Certified correlations of a spin-(3/2, ½) Heisenberg strip with two sites, one triangle and two pentagons per cell

Each cell n ∈ ℤ has spins aₙ and bₙ of lengths 3/2 and ½ (ħ = 1), and

H = Σₙ [aₙ·bₙ + 0.25 (aₙ·bₙ₊₁ + bₙ·aₙ₊₂) + aₙ·aₙ₊₂].

Bound the mean of O = aₙ·aₙ₊₁, averaged over n, in every ground state, and then other correlations.

Bounds, including those on probabilities, are rounded outwards (lower ones down, upper ones up). Widths and probabilities come from the printed bounds.

The spectrum of O runs from −3.75 to 2.25. A matrix-product state of bond dimension χ = 48 has energy at most U = −3.5443 per cell. A ground state of H is a trial state for H + tΣₙO, so if that operator's energy is at least L(t), then t⟨O⟩ ≥ L(t) − U.

For t = 1, that operator is the sum of the translates of

K = 0.8 a₁·b₁ + 0.2 a₂·b₂ + 0.25 a₁·b₂ + a₁·a₃ + 0.25 b₁·a₃ + 0.6 a₁·a₂ + 0.4 a₂·a₃.

The lowest sectors of K begin at −4.6821 for total spin ½, −4.664 for 3/2 and −4.398 for 5/2. So ⟨O⟩ ≥ (−4.683 + 3.5443)/1 ≥ −1.139.

For t = −2, take

K = 0.78 a₁·b₁ + 0.22 a₂·b₂ + 0.25 a₁·b₂ + a₁·a₃ + 0.25 b₁·a₃ − 0.98 a₁·a₂ − 1.02 a₂·a₃.

The lowest sectors of K begin at −5.166 for total spin 3/2, −5.167 for 5/2 and −4.567 for 7/2. So ⟨O⟩ ≤ (−5.167 + 3.5443)/(−2) ≤ 0.812.

Averaged over translations, any state's density matrix on the consecutive sites a₁, b₁, a₂, b₂, a₃, b₃, a₄, b₄ (written a₁…b₄) has equal marginals on its first and last six spins. Minimizing the energy over all such matrices, at round values of t picked with hindsight from the optimization below, gives:

t | L(t) | ⟨O⟩
−5 | −10.344 | ≤ 1.360
−2 | −4.824 | ≤ 0.640
−1 | −4.337 | ≤ 0.793
0.5 | −4.327 | ≥ −1.566
1 | −4.337 | ≥ −0.793
2 | −5.306 | ≥ −0.881

With t optimized for each side, and shown rounded, the interval closes as follows. Each row rests on separate certificates, which are not printed. Widths are fractions of the operator's spectral range.

best cluster tried of each length, by L(0) | L(0) | best t (lower, upper) | ⟨O⟩ | width | time
a₁…a₃ | −4.332 | 1.218, −1.804 | −1.035 to 0.749 | 30% | 0.09 s
b₁…a₄ | −4.328 | 1.21, −1.783 | −1.017 to 0.723 | 29% | 0.2 s
b₁…b₄ | −4.326 | 1.03, −1.6267 | −0.923 to 0.684 | 27% | 0.2 s
a₁…b₄ | −4.326 | 1.344, −1.655 | −0.698 to 0.615 | 22% | 3 s

Without any U, a₁…b₄ allows −3.001 to 2.25; with U = −2.842 (χ = 1), −1.172 to 0.990; with U = −3.122 (χ = 2), −0.993 to 0.850; with U = −3.402 (χ = 4), −0.801 to 0.698.

The same method bounds other means. The last two columns, from the density matrix that gives L(0) and from the trial state, are uncertified.

operator | spectral range | proved on a₁…b₄ | width | at L(0) | trial state
aₙ·bₙ | 2 | −1.25 to 0.318 | 78% | −1.103 | −1.076
aₙ·bₙ₊₁ | 2 | −1.239 to 0.674 | 96% | −0.110 | −0.130
aₙ·aₙ₊₂ | 6 | −3.75 to −2.371 | 23% | −3.381 | −2.601
bₙ·aₙ₊₂ | 2 | −0.425 to 0.75 | 59% | 0.742 | 0.659
bₙ·aₙ₊₁ | 2 | −0.938 to 0.75 | 84% | 0.097 | 0.096
aₙ·aₙ₊₁ | 6 | −0.698 to 0.615 | 22% | 0.002 | 0.018
bₙ·bₙ₊₁ | 1 | −0.501 to 0.25 | 75% | 0.003 | 0.007
bₙ·bₙ₊₂ | 1 | −0.75 to 0.25 | 100% | −0.383 | −0.232
aₙ·bₙ₊₂ | 2 | −0.392 to 0.75 | 57% | 0.742 | 0.667

These averages over n have consequences. The spins aₙ and bₙ add up to 1 with mean probability 21.6 to 100.0%. The spins aₙ and bₙ₊₁ add up to 1 with mean probability 3.8 to 99.5%. The spins aₙ and aₙ₊₂ are entangled for at least some n, as −2.371 < −2.25, the limit for separable states. The spins bₙ and aₙ₊₂ add up to 1 with mean probability 0.0 to 58.8%. The signs of ⟨aₙ·bₙ⟩, ⟨aₙ·bₙ₊₁⟩, ⟨bₙ·aₙ₊₂⟩, ⟨bₙ·aₙ₊₁⟩, ⟨aₙ·aₙ₊₁⟩, ⟨bₙ·bₙ₊₁⟩, ⟨bₙ·bₙ₊₂⟩ and ⟨aₙ·bₙ₊₂⟩ stay open.